Frustrating spins 1 on a ring of 7 with second-neighbour bonds

All 7 sites have spin s = 1. H = Σ J Sᵢ·Sⱼ over 14 bonds:
J = 2 on 1–3, 1–6, 3–5, 4–6
J = 1 on 2–3, 3–4, 5–6, 6–7
J = x on 1–2, 1–7, 2–4, 2–7, 4–5, 5–7
As x rises from 0, bound the first point x* at which the ground state's total spin changes.

Bounds are rounded outwards (lower ones down, upper ones up), and the intercepts and slopes of the states' lines are rounded up. Percentages come from the printed bounds.

Write H = A + xB. For x ≤ 0, Lieb–Mattis applies to the sublattices {1,2,4,5,7} and {3,6}, of spins 5×1 = 5 and 2×1 = 2, so S = 3. Let E be the lowest energy with S = 3, and F that of the other 7 sectors. Certified diagonalization (<0.1 s) gives, at x = 0:
S | multiplets | energy ≥ | slope ⟨B⟩ ≤
0 | 36 | −12.726 | −3.036
1 | 91 | −13.742 | −1.355
2 | 105 | −14.451 | 1.511
3 | 84 | −15.155 | 5.544
4 | 49 | −10.606 | 5.418
5 | 21 | −4.647 | 5.442
6 | 6 | 2.856 | 5.639
The one sector left out has energy ≥ 11.999.

Split B into solvable pieces, with S(…) summing spins:
  0.5 S(1,2,7)² ≥ 0
  0.5 S₄·S(2,5) ≥ −0.5×1×(2 + 1) = −1.5; likewise S₅·S(4,7)
  0.5 S₂·S₄ ≥ −0.5×1×(1 + 1) = −1; likewise S₅·S₇
Pairs in several pieces get their full J: 2×0.5 = 1 on 2–4, 4–5 (and pairs equivalent by symmetry). Subtract the squares' s(s+1) terms, 1.5×2 = 3. So B ≥ −2×1.5 − 2×1 − 3 = −8. By Weyl, F ≥ −14.451 − 8x while E's state at x = 0 gives E ≤ −15.154 + 5.544x, so x* ≥ 0.703/13.544 ≥ 0.0519.

E and F are concave, so they lie above their chords and below their states' lines ⟨A⟩ + x⟨B⟩. The spin holds while one of E's lines is under F's chords, and has changed once one of F's lines is under E's chords. A coarse scan first finds the spin changed at x = 0.5, so start there.
x = 0.5: E ≥ −12.488 with line −14.998 + 5.022x, and F ≥ −14.584 (S = 1) with line −13.585 − 1.996x.
  −15.154 + 5.544x minus F's chord is −0.703 at 0 and 2.202 at 0.5, so x* ≥ 0.5×0.703/2.905 ≥ 0.120.
  S = 2's line from x = 0, −14.45 + 1.511x, minus E's chord is 0.705 at 0 and −1.2065 at 0.5, so x* ≤ 0.5×0.705/1.9115 ≤ 0.185.
x = 0.15: E ≥ −14.33 with line −15.146 + 5.445x, and F ≥ −14.237 (S = 2) with line −14.437 + 1.338x.
  [0, 0.15] is safe: at worst, at 0.15, −14.329 < −14.237.
  −15.146 + 5.445x minus F's chord is −0.09225 at 0.15 and 2.1605 at 0.5, so x* ≥ 0.15 + 0.35×0.09225/2.25275 ≥ 0.1643.
  −14.437 + 1.338x minus E's chord is 0.0937 at 0.15 and −1.28 at 0.5, so x* ≤ 0.15 + 0.35×0.0937/1.3737 ≤ 0.1739.
x = 0.18: E ≥ −14.1666 with line −15.1422 + 5.4204x, and F ≥ −14.1973 (S = 2) with line −14.432 + 1.3043x.
  −15.1422 + 5.4204x minus F's chord is −0.09214 at 0.15 and 0.030772 at 0.18, so x* ≥ 0.15 + 0.03×0.09214/0.122912 ≥ 0.1724.
  −14.432 + 1.3043x minus E's chord is 0.093645 at 0.15 and −0.030626 at 0.18, so x* ≤ 0.15 + 0.03×0.093645/0.124271 ≤ 0.1727.

So 0.1724 ≤ x* ≤ 0.1727. The width is 0.17% of the lower end, and Weyl's bound reached 30% of that end. To first order in x, S = 2 would cross at (−14.451 + 15.155)/(5.544 − 1.511) ≈ 0.175. Classical spins start to cant near 0.194. Further diagonalization finds a ground state with S = 2 at x = 0.173; S = 1 at x = 0.5; S = 0 at x = 1, 1.5, 2 and 3; S = 1 at x = 5 and 10.